Lower bounds from spin-reflection positivity for a Möbius ladder with 5 rungs in the attractive Hubbard model

The 10 sites have one orbital each, and the 15 bonds are 1–2–…–10, 1–6, 1–10, 2–7, 3–8, 4–9 and 5–10. The Hamiltonian is H = −t Σ hᵢⱼ + U Σ nᵢ↑nᵢ↓, where hᵢⱼ = Σσ (c†ᵢσ cⱼσ + h.c.) hops along a bond. Here t = 1 and U = −2, so energies are in units of t.

E(N) is the lowest energy of this finite lattice model with N electrons. We certify E(4) and its even neighbours.

Bounds are rounded outwards (lower ones down, upper ones up), unless marked ≈. Differences and percentages come from the printed numbers, and errors marked < are rounded up.

Every multiplet of 4 electrons has a state with two of each spin. Its amplitudes form a 45×45 matrix W, indexed by the up and down occupations a and b. H acts as L(W) = TW + WT + D∘W, where T is the one-body operator for two spinless fermions, ∘ multiplies entries and D(a, b) = −2a·b. So D is minus a Gram matrix.

Replacing a Hermitian W by |W| can't raise that term and changes no other, so some lowest state has W₀ ⪰ 0 (Lieb). If W ≻ 0 and L(W) ⪰ eW, then E(4) tr(W₀W) = tr(W₀L(W)) ≥ e tr(W₀W). This matrix form of Barta's bound needs only 45×45 factorizations for 2,025 amplitudes. The one-electron levels are ±3, ±1.618 (twice) and ±0.618 (twice). W = 1 has L(W) = 2T − 4, so the lowest two give e ≈ 2×(−4.618) − 4 = −13.236. The best determinant found gives −10.16228 and a converged Lanczos vector −10.59961. Errors below are measured from the latter, as shares of the correlation energy between the two, 0.43733.

The matrix exp(−βT) is a number-projected BCS state, and multiplying its entries by exp(−gD), a Gutzwiller factor, keeps it positive. With tr W² = 1 and δ = 10⁻⁷ added to the diagonal, the largest e and the Rayleigh quotient bracket E(4) (a dash is below −100):

β | g = 0 | g = 0.05 | g = 0.1 | g = 0.2 | g = 0.3
0.3 | [−11.54, −8.6] | [−11.7, −8.4] | [−11.8, −8.1] | [−11.9, −7.5] | [−12.1, −7.0]
0.5 | [−11.07, −9.86] | [−11.15, −9.71] | [−11.24, −9.5] | [−11.43, −9.0] | [−11.7, −8.4]
0.7 | [−35, −10.27] | [−12.0, −10.23] | [−10.97, −10.13] | [−11.15, −9.78] | [−11.34, −9.2]
1.5 | [–, −10.39] | [−31, −10.503] | [−15.3, −10.561] | [−10.75, −10.522] | [−10.92, −10.26]
3 | [–, −10.27] | [−41, −10.40] | [−22, −10.500] | [−14.0, −10.546] | [−12.2, −10.38]
10 | [–, −10.23] | [–, −10.36] | [–, −10.46] | [–, −10.525] | [–, −10.38]

The best lower bound here, at β = 1.5 and g = 0.2, errs by 34%, and the best upper bound, at β = 1.5 and g = 0.1, by 8.8%. The latter state's own lower bound is worse than that of W = 1. Lanczos vectors grown from W = 1 needn't be positive, so δ is tuned for their lower bounds.

steps | least eigenvalue of W | δ | E(4) ≥ | error | E(4) ≤ | error
4 | −0.02 | 0.03 | −10.99 | 89% | −10.158 | 101%
8 | 0.001 | 0.1 | −10.95 | 80% | −10.5970 | 0.60%
12 | 0.002 | 0.001 | −10.6043 | 1.1% | −10.59961 | <0.003%

After 31 Lanczos steps, W's eigenvalues begin 0.673, 0.673, 0.157, 0.157 and 0.096. With δ = 10⁻⁷ it proves −10.59963 ≤ E(4) ≤ −10.59961, in 0.01 s. Other sectors go the same way.

N | size of W | free electrons | E(N) ≥ | E(N) ≤ | E(N) − E(N − 2)
2 | 10 | −6.000 | −6.2947 | −6.2946 | –
4 | 45 | −9.236 | −10.5997 | −10.5996 | [−4.3051, −4.3049]
6 | 120 | −12.472 | −14.7558 | −14.7557 | [−4.1562, −4.1560]
8 | 210 | −13.708 | −17.7239 | −17.7238 | [−2.9682, −2.9680]

So at N = 4 the next pair costs 0.1487 to 0.1491 more than the last, against 0.000 for free electrons.